A particle in a polyiamond of 41 triangles

·· ·· ▲A ·· ·· ·· ▲B ▼C ▲D ·· ··
·· ▲E ▼F ▲G ▼H ▲I ▼J ▲K ▼L ▲M ··
▲N ▼O ▲P ▼Q ▲R ▼S ▲T ▼U ▲V ▼W ▲X
▼Y ▲Z ▼a ▲b ▼c ▲d ▼e ▲f ▼g ▲h ··
·· ▼i ·· ▼j ▲k ▼l ▲m ▼n ▲o ·· ··

These equilateral triangles of side 1 are joined along their common edges. Bound the lowest eigenvalue λ₁ of the continuum −∇² with hard walls. Which corners limit the accuracy?

Bounds are rounded outwards (lower ones down, upper ones up), and the tabulated levels μ are rounded down. Gaps come from the printed bounds.

The area is 41√3/4, so Faber–Krahn gives λ₁ ≥ 1.023. Along the three lattice directions, chord lengths ℓ are at most (6, 5, 5) in R; (5, 5, 5) in c and d; (6, 5, 4) in Q, S, T and U. Each chord costs at least π²/ℓ², |∇ψ|² is 2/3 of the three squared derivatives' sum, and no triangle, listed or not, has a smaller Σ1/ℓ² than the first, so λ₁ ≥ (2π²/3)(1/36 + 1/25 + 1/25) ≥ 0.7091.

Crouzeix–Raviart functions are linear on each triangle and match only at edge midpoints. Their lowest level μ obeys μu = 16u − 4s, where s sums u over the other edges of an edge's two triangles. By Collatz–Wielandt, the largest s/u for any positive u on the 51 inner edges bounds μ from below:

edge | u | s | s/u ≤
AF | 16 | 21 + 38 = 59 | 3.688
BC | 13 | 36 + 10 = 46 | 3.539
BJ | 36 | 13 + 60 + 58 = 131 | 3.639
CD | 10 | 13 + 23 = 36 | 3.600
DL | 23 | 10 + 48 + 26 = 84 | 3.653
EF | 21 | 16 + 24 + 38 = 78 | 3.715
EO | 24 | 21 + 22 + 46 = 89 | 3.709
FG | 38 | 16 + 21 + 40 + 62 = 139 | 3.658
GH | 40 | 38 + 62 + 49 = 149 | 3.725
GQ | 62 | 38 + 40 + 67 + 84 = 229 | 3.694
HI | 49 | 40 + 60 + 80 = 180 | 3.674
IJ | 60 | 36 + 49 + 80 + 58 = 223 | 3.717
IS | 80 | 49 + 60 + 94 + 95 = 298 | 3.725
JK | 58 | 36 + 60 + 48 + 71 = 215 | 3.707
KL | 48 | 23 + 58 + 71 + 26 = 178 | 3.709
KU | 71 | 58 + 48 + 88 + 70 = 264 | 3.719
LM | 26 | 23 + 48 + 25 = 96 | 3.693
MW | 25 | 26 + 46 + 20 = 92 | 3.680
NO | 22 | 24 + 11 + 46 = 81 | 3.682
NY | 11 | 22 + 18 = 40 | 3.637
OP | 46 | 24 + 22 + 67 + 57 = 170 | 3.696
PQ | 67 | 62 + 46 + 57 + 84 = 249 | 3.717
Pa | 57 | 46 + 67 + 40 + 57 = 210 | 3.685
QR | 84 | 62 + 67 + 94 + 90 = 313 | 3.727
RS | 94 | 80 + 84 + 90 + 95 = 349 | 3.713
Rc | 90 | 84 + 94 + 73 + 83 = 334 | 3.712
ST | 95 | 80 + 94 + 88 + 92 = 354 | 3.727
TU | 88 | 71 + 95 + 92 + 70 = 328 | 3.728
Te | 92 | 95 + 88 + 84 + 76 = 343 | 3.729
UV | 70 | 71 + 88 + 46 + 55 = 260 | 3.715
VW | 46 | 25 + 70 + 55 + 20 = 170 | 3.696
Vg | 55 | 70 + 46 + 57 + 31 = 204 | 3.710
WX | 20 | 25 + 46 = 71 | 3.550
YZ | 18 | 11 + 40 + 16 = 67 | 3.723
Za | 40 | 57 + 18 + 16 + 57 = 148 | 3.700
Zi | 16 | 18 + 40 = 58 | 3.625
ab | 57 | 57 + 40 + 73 + 41 = 211 | 3.702
bc | 73 | 90 + 57 + 41 + 83 = 271 | 3.713
bj | 41 | 57 + 73 + 20 = 150 | 3.659
cd | 83 | 90 + 73 + 84 + 62 = 309 | 3.723
de | 84 | 92 + 83 + 62 + 76 = 313 | 3.727
dl | 62 | 83 + 84 + 31 + 33 = 231 | 3.726
ef | 76 | 92 + 84 + 57 + 49 = 282 | 3.711
fg | 57 | 55 + 76 + 49 + 31 = 211 | 3.702
fn | 49 | 76 + 57 + 28 + 21 = 182 | 3.715
gh | 31 | 55 + 57 = 112 | 3.613
jk | 20 | 41 + 31 = 72 | 3.600
kl | 31 | 62 + 20 + 33 = 115 | 3.710
lm | 33 | 62 + 31 + 28 = 121 | 3.667
mn | 28 | 49 + 33 + 21 = 103 | 3.679
no | 21 | 49 + 28 = 77 | 3.667

So μ ≥ 16 − 4×343/92 = 25/23, from Te. Liu's bound 1/λ₁ ≤ 1/μ + (0.1893h)² allows for what such functions miss on triangles of side h. With h = 1 it gives λ₁ ≥ 1.046. From above, take a continuous piecewise linear ψ with these values on the lattice with h = 1/2, where dots lie on the wall:

             ·               ·   ·   ·
           ·   ·           ·   2   2   ·
         ·   2   ·   ·   ·   5   6   4   ·
       ·   4   6   7   8  10  10   8   4   ·
     ·   4   8  12  14  15  15  13   9   4   ·
   ·   4   8  13  16  18  18  16  12   6   2   ·
 ·   2   6  10  14  18  19  18  14   8   ·   ·   ·
   ·   3   5   9  14  16  16  13   8   3   ·
     ·   1   ·   7  11  12  11   7   ·   ·   ·
       ·   ·   ·   4   6   6   5   2   ·
         ·       ·   ·   ·   ·   ·   ·   ·

With Σψ² = 6535 and Σψψ′ = 17968 over neighbouring pairs, λ₁ ≤ 32(19605 − 17968)/(19605 + 17968) ≤ 1.395. On finer meshes, the same two methods give:

h | edges | μ | lower | upper | gap/upper | time
1/2 | 225 | 1.245 | 1.231 | 1.383 | 11% | 20 ms
1/4 | 942 | 1.2799 | 1.276 | 1.332 | 4.2% | 30 ms
1/8 | 3852 | 1.293 | 1.292 | 1.314 | 1.7% | 70 ms
1/16 | 15576 | 1.29924 | 1.2990 | 1.3073 | 0.63% | 1.4 s (also bounding λ₂ to λ₅)

The finest mesh also proves λ₂ ≥ ρ = 2.62. For a normalized trial state u of energy Λ < ρ and a field σ with div σ = −Λu, let η² = ∫|σ − ∇u|². Lehmann–Goerisch gives 1/λ₁ ≤ 1/Λ + ρη²/(Λ²(ρ − Λ)).

degree | triangles | η² | lower | upper Λ | gap/upper | time
2 | 164 | 0.015 | 1.284 | 1.314 | 2.3% | 20 ms
4 | 164 | 0.00383 | 1.2978 | 1.305485 | 0.59% | 30 ms
2 | 272, graded | 0.0021 | 1.3008 | 1.3050 | 0.32% | 30 ms
4 | 380, graded | 1.8×10⁻⁵ | 1.303082 | 1.3031186 | 0.0028% | 80 ms

At a corner of angle θ, ψ grows as r to the power 180°/θ. With degree 4 and no grading, the small triangles that touch singular corners hold these shares of η²:

corner shared by | angle | exponent | share
Zabij | 300° | 3/5 | 32.3%
fghno | 300° | 3/5 | 30.1%
VWXgh | 300° | 3/5 | 25.7%
BHIJ | 240° | 3/4 | 8.1%
AFGH | 240° | 3/4 | 3.3%
the other four together | – | – | 0.1%

The rest of the mesh holds 0.4%.